The Hartree–Fock weight in 4-aminobenzoic acid, from energy moments

4-Aminobenzoic acid, C₇H₇NO₂, has the SMILES Nc1ccc(C(=O)O)cc1, whose order numbers its heavy atoms. It is held planar, with these (y, z) in Å: N1 (−0.07, −3.08), C2 (−0.07, −1.70), C3 (−1.28, −0.98), C4 (−1.27, 0.41), C5 (−0.06, 1.12), C6 (−0.11, 2.59), O7 (−1.12, 3.27), O8 (1.13, 3.17), C9 (1.15, 0.40), C10 (1.15, −0.99), H on N1 (0.79, −3.60), H on N1 (−0.94, −3.59), H on O8 (0.95, 4.13). The other hydrogens lie on the outer bisectors, with C–H = 1.09 Å. Ĥ is the Coulomb Hamiltonian of 8 of its 12 valence π electrons (64 electrons in all are frozen) in 8 orbitals: π₃² π₄² π₅² π₆² of Hartree–Fock (RHF) in 6-31G, and the 4 virtual π combinations closest to the STO-3G space. Its rounded integrals define a finite-basis problem, not the continuum one. Energies are in mEh, with totals counted from E(RHF) = −473.163 Eh. The Fock levels are π₃ −482 (42% on O8), π₄ −449 (31% on N1), π₅ −350 (27% each on C10 and C3), π₆ −303 (27% on C5), π₇ 164 (25% on C6), π₈ 226, π₉ 306 (31% on C6) and π₁₀ 463 (20% on C5). Percentages are uncertified weights of orbitals on atoms and, below, of vectors in excitations i → a of the RHF determinant (only the largest are listed).

ψ is the lowest of 1764 ¹A′ states (in Cs), with energy E₀. Bound w = |⟨Φ|ψ⟩|², for the RHF determinant Φ, from its Lanczos coefficients a_k (diagonal) and b_k, which encode its energy moments, and a sharp floor under the second level. Bounds are rounded outwards. Widths are taken from the printed bounds; other table entries, intermediate steps and diagnostics use unrounded values.

As exceptions, (V/D)², the share of the variance and the share of the slack come from the printed numbers.

The second ¹A′ level (43% π₆ → π₈), rounded down, is β = 188. A verified Cholesky factorization of Ĥ − β plus a rank-one term proves that only ψ lies below it (this step needs the whole matrix, and is not timed below). So w is Φ's whole weight below 188. These are the heaviest excitations in ψ, each with the norm V and mean energy D of its part of ĤΦ, and the first-order weight (V/D)² (all uncertified):
excitation | coupling V | energy D | (V/D)² | weight in ψ
π₅² → π₈² | 82 | 668 | 0.015 | 0.015
π₅ π₆ → π₇ π₈ | 63 | 690 | 0.0083 | 0.0095
π₅ π₆ → π₈ π₉ | 55 | 775 | 0.0050 | 0.0062
π₆² → π₇² | 42 | 640 | 0.0043 | 0.0047
π₄ π₅ → π₈ π₁₀ | 51 | 1134 | 0.0020 | 0.0038

Their V² make up 37% of the variance, b₁² = 221.32². With a₁ = 0, Cantelli's inequality gives w ≥ 188²/(188² + 221.32²) ≈ 0.419. Next, a₂ = 903.64, so the Ritz values are 451.82 ∓ √(451.82² + 221.32²) = −51.29 and 954.93. As E₀ is below the first, averaging (Ĥ − 954.93)² in Φ gives w ≤ (221.32² + 954.93²)/1006.22² ≈ 0.950 (Gauss). For the other side, the pivots of the Lanczos matrix minus β start from d₁ = −188, with d₂ = 903.64 − 188 + 221.32²/188 = 976.2. Closing the chain with a* = β + b₂²/d₂ = 188 + 391.15²/976.2 = 344.7 makes β an eigenvalue, with the levels −78.8, 188 and 1139.2 (Gauss–Radau) and the lowest eigenvector (1, −0.3562, 0.3290). No spectrum with these moments has less weight below β (Chebyshev–Markov–Stieltjes), so w ≥ 1/(1 + 0.3562² + 0.3290²) ≈ 0.809.

Repeating this for 9 steps (10 ms to find a_k and b_k), the lowest levels also enclose E₀ (Lehmann, Ritz). The last column uses the uncertified w = 0.92149:
k | a_k | b_k | d_k | a* | E₀ ≥ | E₀ ≤ | w ≥ | w ≤ | width/(1 − w)
1 | 0 | 221 | −188 | −73 | −260.6 | 0 | 0.419 | 1 | 7.4
2 | 904 | 391 | 976 | 345 | −78.9 | −51.2 | 0.809 | 0.950 | 1.8
3 | 1367 | 653 | 1022 | 606 | −63.4 | −57.3 | 0.892 | 0.933 | 0.52
4 | 1624 | 767 | 1018 | 765 | −60.6 | −58.8 | 0.912 | 0.927 | 0.19
5 | 1914 | 919 | 1149 | 923 | −59.83 | −59.29 | 0.9182 | 0.9236 | 0.069
6 | 2263 | 1042 | 1340 | 998 | −59.61 | −59.42 | 0.9204 | 0.9226 | 0.028
7 | 1966 | 997 | 968 | 1215 | −59.551 | −59.481 | 0.92108 | 0.92200 | 0.012
8 | 2101 | 903 | 886 | 1109 | −59.534 | −59.508 | 0.92130 | 0.92169 | 0.0050
9 | 2123 | 896 | 1014 | 979 | −59.5260 | −59.5175 | 0.92141 | 0.92156 | 0.0019

At k = 3, 72% of the slack is in the lower bound, whose spectrum puts 0.058 at 188. The true second level has 2.0×10⁻⁶, and the heaviest excited levels have 0.0048 at 226 (83% π₆ → π₇), 0.0076 at 486 (31% π₄ → π₉) and 0.0091 at 549 (41% π₅² → π₈²), uncertified. Lowering β to 64 or −10 would leave w ≥ 0.809 or 0.491. Knowing E₀ = −59.52 would give Eckart's w ≥ 188/247.52 ≈ 0.759, and Gordon's w ≤ 1/(1 + (59.52/221.32)²) ≈ 0.933, and then [0.903, 0.925] at k = 2, [0.9173, 0.9225] at k = 3 and [0.9203, 0.9219] at k = 4.